Ground state of a quantum graph with one independent loop and six Dirichlet ends

The wires are AB, AC, AD, BC, BE, DF, EG, EH, FI, IJ, JK, KL, CO, DO, FO, IO, JO, KO of length 1. On each, the Hamiltonian is −d²/dx². At an end marked O, ψ = 0. At the vertices A to L, ψ is continuous and its outgoing slopes add up to zero. Bound the lowest level λ₁.

Bounds are rounded outwards (lower ones down, upper ones up), and the tabulated energies are rounded up. Gaps come from the printed bounds.

The total length is 18, and cutting BE, EG, EH or KL would isolate a part from O, so rearrangement onto an interval with one free end gives λ₁ ≥ π²/1296 ≥ 0.00761.

The torsion function w solves −w″ = 1. Its vertex values, named after the vertices, obey Σ(own − neighbour's)/ℓ = Σℓ/2, summed over a vertex's wires, of lengths ℓ:

6A − 2B − 2C − 2D = 3
−2A + 6B − 2C − 2E = 3
−2A − 2B + 6C = 3
−2A + 6D − 2F = 3
−2B + 6E − 2G − 2H = 3
−2D + 6F − 2I = 3
−2E + 2G = 1
−2E + 2H = 1
−2F + 6I − 2J = 3
−2I + 6J − 2K = 3
−2J + 6K − 2L = 3
−2K + 2L = 1

So (A, B, C, D, E, F, G, H, I, J, K, L) = (2907, 3789, 2503, 1616, 5144, 1128, 5415, 5415, 955, 924, 1004, 1275)/542.

wire | ℓ | w, with x from the first end | maximum | ∫w | ∫w²
AB | 1 | 2907/542 + 1153x/542 − x²/2 | 6.991 at B | 6.2605 | 39.42
AC | 1 | 2907/542 − 133x/542 − x²/2 | 5.363 at A | 5.0741 | 25.79
AD | 1 | 2907/542 − 510x/271 − x²/2 | 5.363 at A | 4.2558 | 18.59
BC | 1 | 3789/542 − 1015x/542 − x²/2 | 6.991 at B | 5.8878 | 35.14
BE | 1 | 3789/542 + 3x − x²/2 | 9.491 at E | 8.3241 | 69.81
DF | 1 | 808/271 − 217x/542 − x²/2 | 2.982 at D | 2.6147 | 6.91
EG | 1 | 2572/271 + x − x²/2 | 9.991 at G | 9.8241 | 96.54
EH | 1 | 2572/271 + x − x²/2 | 9.991 at H | 9.8241 | 96.54
FI | 1 | 564/271 + 49x/271 − x²/2 | 2.098 at x = 49/271 | 2.0049 | 4.03
IJ | 1 | 955/542 + 120x/271 − x²/2 | 1.860 at x = 120/271 | 1.8167 | 3.30
JK | 1 | 462/271 + 351x/542 − x²/2 | 1.914 at x = 351/542 | 1.8619 | 3.47
KL | 1 | 502/271 + x − x²/2 | 2.352 at L | 2.1857 | 4.80
CO | 1 | 2503/542 − 1116x/271 − x²/2 | 4.618 at C | 2.3924 | 7.50
DO | 1 | 808/271 − 1345x/542 − x²/2 | 2.982 at D | 1.5741 | 3.22
FO | 1 | 564/271 − 857x/542 − x²/2 | 2.081 at F | 1.1239 | 1.63
IO | 1 | 955/542 − 342x/271 − x²/2 | 1.762 at I | 0.9643 | 1.19
JO | 1 | 462/271 − 653x/542 − x²/2 | 1.705 at J | 0.9357 | 1.12
KO | 1 | 502/271 − 733x/542 − x²/2 | 1.852 at K | 1.0095 | 1.31

For a positive function, the least value of −w″/w is a lower bound (Barta), so λ₁ ≥ 1/max w ≥ 0.1000. As a trial state, w gives λ₁ ≤ ∫w/∫w² ≈ 67.93/420.3, at most 0.1617.

Grounding one more vertex (ψ = 0 there) gives a lowest level of at most λ₂. The new torsion function peaks at 57/10 for A, 3 for B, 6.046 for C, 17/2 for D, 2.431 for E, 363/38 for F, 3.462 for G, 3.462 for H, 9.847 for I, 159/16 for J, 9.969 for K and 9.980 for L. With E grounded it has A = 175/72, B = 283/144, C = 283/144, D = 67/36, F = 119/72, G = 1/2, H = 1/2, I = 115/72, J = 59/36, K = 131/72, L = 167/72 and peaks on AB and on AC, so Barta gives λ₂ ≥ 0.411.

The energy of w is 67.93/420.3 ≈ 0.1616, and its variance is 18/420.3 − 0.1616² ≈ 0.0167. Temple's bound is 0.1616 − 0.0167/(0.411 − 0.1616), so λ₁ ≥ 0.0946, no better than Barta's 0.1000. Each further step solves −v″ = w and replaces w by v. The table gives its energy and variance, and Temple's bound both with λ₂ ≥ 0.411 and with λ₂ ≥ 0.608, which an exact count of levels proves.

step | upper | variance | lower, with 0.411 | with 0.608 | smaller gap/upper | time so far
1 | 0.16164 | 0.0167 | 0.0946 | 0.1242 | 23% | <1 ms
2 | 0.1373 | 0.000612 | 0.1350 | 0.1359 | 1.0% | 3 ms
3 | 0.136089 | 3.0×10⁻⁵ | 0.135979 | 0.136025 | 0.047% | 5 ms
4 | 0.13602874 | 1.483×10⁻⁶ | 0.1360233 | 0.1360255 | 0.0024% | 8 ms